The Neumann gap of a polyomino of 26 squares

· · · · · · A ·
· · · · · B C ·
D E · · · F G H
I J K L M N · ·
· O P Q R S · ·
· T · · U V · ·
W X Y · · · · ·
· Z · · · · · ·

With ∂ψ/∂n = 0 on the boundary of these 26 unit squares, the continuum −∇² has λ₁ = 0. Bound λ₂. How good are the upper bounds from its area and moments?

Bounds are rounded outwards (lower ones down, upper ones up). Widths and ratios come from the printed bounds.

Let m be the mean of ψ on a square. Over adjacent pairs, Σ(m − m′)² ≤ ∫|∇ψ|², and the variance within the squares is at most ∫|∇ψ|²/π². Adding the variances between and within them gives 1/λ₂ ≤ 1/a + 1/π², where a is the gap of the squares' graph Laplacian.

Dropping CG, DI, OP, PQ, QR, RS and UV leaves a tree. Join every pair of squares by its path. By Cauchy–Schwarz, 26/a is at most the largest total length of the paths through one link.

link | smaller side | sizes | each side's summed distances to it | total length
KL | DEIJKOPTWXYZ | 12, 14 | 33, 43 | 12×14 + 14×33 + 12×43 = 1146
LM | ABCFGHMNRSUV | 12, 14 | 30, 46 | 12×14 + 14×30 + 12×46 = 1140
JK | DEIJOTWXYZ | 10, 16 | 22, 58 | 10×16 + 16×22 + 10×58 = 1092
MN | ABCFGHNSV | 9, 17 | 18, 63 | 9×17 + 17×18 + 9×63 = 1026
JO | OTWXYZ | 6, 20 | 12, 78 | 6×20 + 20×12 + 6×78 = 828
FN | ABCFGH | 6, 20 | 9, 83 | 6×20 + 20×9 + 6×83 = 798
OT | TWXYZ | 5, 21 | 7, 98 | 5×21 + 21×7 + 5×98 = 742
TX | WXYZ | 4, 22 | 3, 119 | 4×22 + 22×3 + 4×119 = 630
BF | ABC | 3, 23 | 3, 106 | 3×23 + 23×3 + 3×106 = 456
BC | AC | 2, 24 | 1, 129 | 2×24 + 24×1 + 2×129 = 330
FG | GH | 2, 24 | 1, 109 | 2×24 + 24×1 + 2×109 = 290
NS | SV | 2, 24 | 1, 95 | 2×24 + 24×1 + 2×95 = 262
EJ | DE | 2, 24 | 1, 93 | 2×24 + 24×1 + 2×93 = 258
MR | RU | 2, 24 | 1, 87 | 2×24 + 24×1 + 2×87 = 246
AC | A | 1, 25 | 0, 153 | 25 + 153 = 178
WX | W | 1, 25 | 0, 143 | 25 + 143 = 168
XY | Y | 1, 25 | 0, 143 | 25 + 143 = 168
XZ | Z | 1, 25 | 0, 143 | 25 + 143 = 168
GH | H | 1, 25 | 0, 133 | 25 + 133 = 158
SV | V | 1, 25 | 0, 119 | 25 + 119 = 144
DE | D | 1, 25 | 0, 117 | 25 + 117 = 142
RU | U | 1, 25 | 0, 111 | 25 + 111 = 136
IJ | I | 1, 25 | 0, 95 | 25 + 95 = 120
KP | P | 1, 25 | 0, 89 | 25 + 89 = 114
LQ | Q | 1, 25 | 0, 87 | 25 + 87 = 112

So a ≥ 13/573 and λ₂ ≥ 0.0226. The full Laplacian has the diagonal (1, 2, 3, 2, 2, 3, 3, 1, 2, 4, 3, 3, 3, 3, 3, 3, 3, 4, 3, 2, 2, 2, 1, 4, 1, 1). With 0.0582 taken off it, the pivots are 0.942, 1.94, 1.37, 1.94, 1.43, 2.23, 1.36, 0.206, 1.24, 1.75, 2.37, 2.52, 2.54, 0.823, 2.20, 1.68, 1.48, 2.15, 0.270, −0.218, 16.5, 5.26, 0.942, 2.12, 0.471, 0.00056. Only T's is negative, so a > 0.0582 and λ₂ ≥ 0.0578. From above, try a bilinear ψ with these corner values:

  ·   ·   ·   ·   ·   · −23 −23   ·
  ·   ·   ·   ·   · −21 −22 −23   ·
 11  10  10   ·   · −19 −20 −21 −22
 11  10   8   3  −3 −12 −17 −21 −22
 11  11   8   3  −3  −8 −10   ·   ·
  ·  15  12   3  −4  −7  −8   ·   ·
 23  21  21  23  −6  −7  −7   ·   ·
 22  23  23  23   ·   ·   ·   ·   ·
  ·  24  24   ·   ·   ·   ·   ·   ·

Summed from A to Z, ∫|∇ψ|² = (4 + 30 + 30 + 6 + 16 + 220 + 60 + 6 + 4 + 40 + 150 + 216 + 334 + 264 + 150 + 334 + 256 + 100 + 28 + 360 + 34 + 4 + 12 + 24 + 16 + 6)/6 = 1352/3, ∫ψ² = (18634 + 15144 + 16656 + 3972 + 3256 + 10510 + 14070 + 16644 + 4162 + 3100 + 1164 + 108 + 1684 + 5100 + 4836 + 1684 + 130 + 1138 + 2464 + 10890 + 1312 + 1894 + 17826 + 17436 + 18232 + 19884)/36 = 105965/18 and ∫ψ = 5/2. Without its mean, ψ gives λ₂ ≤ 0.0766. On triangles of diameter h, Crouzeix–Raviart elements with Liu's correction, and conforming linear ones, give these lower and upper bounds:

h | edges | lower | upper | width/upper | time
1 | 176 | 0.0632 | 0.0769 | 18% | 8 ms
1/2 | 664 | 0.0668 | 0.0724 | 7.7% | 20 ms
1/4 | 2576 | 0.0683 | 0.0706 | 3.3% | 40 ms
1/8 | 10144 | 0.06902 | 0.06989 | 1.2% | 0.3 s (also bounding λ₃ to λ₆)

From the picture's lower left corner, the centroid is (93/26, 105/26), the variances of x and y are 9517/2028 and 6133/2028, and their covariance is 623/338. So 3x + 2y, less its mean, gives λ₂ ≤ 0.171, which is 2.4 times the table's 0.06989. The disc of equal area (Szegő–Weinberger) gives 1.8412²π/26 ≤ 0.410, or 5.9 times.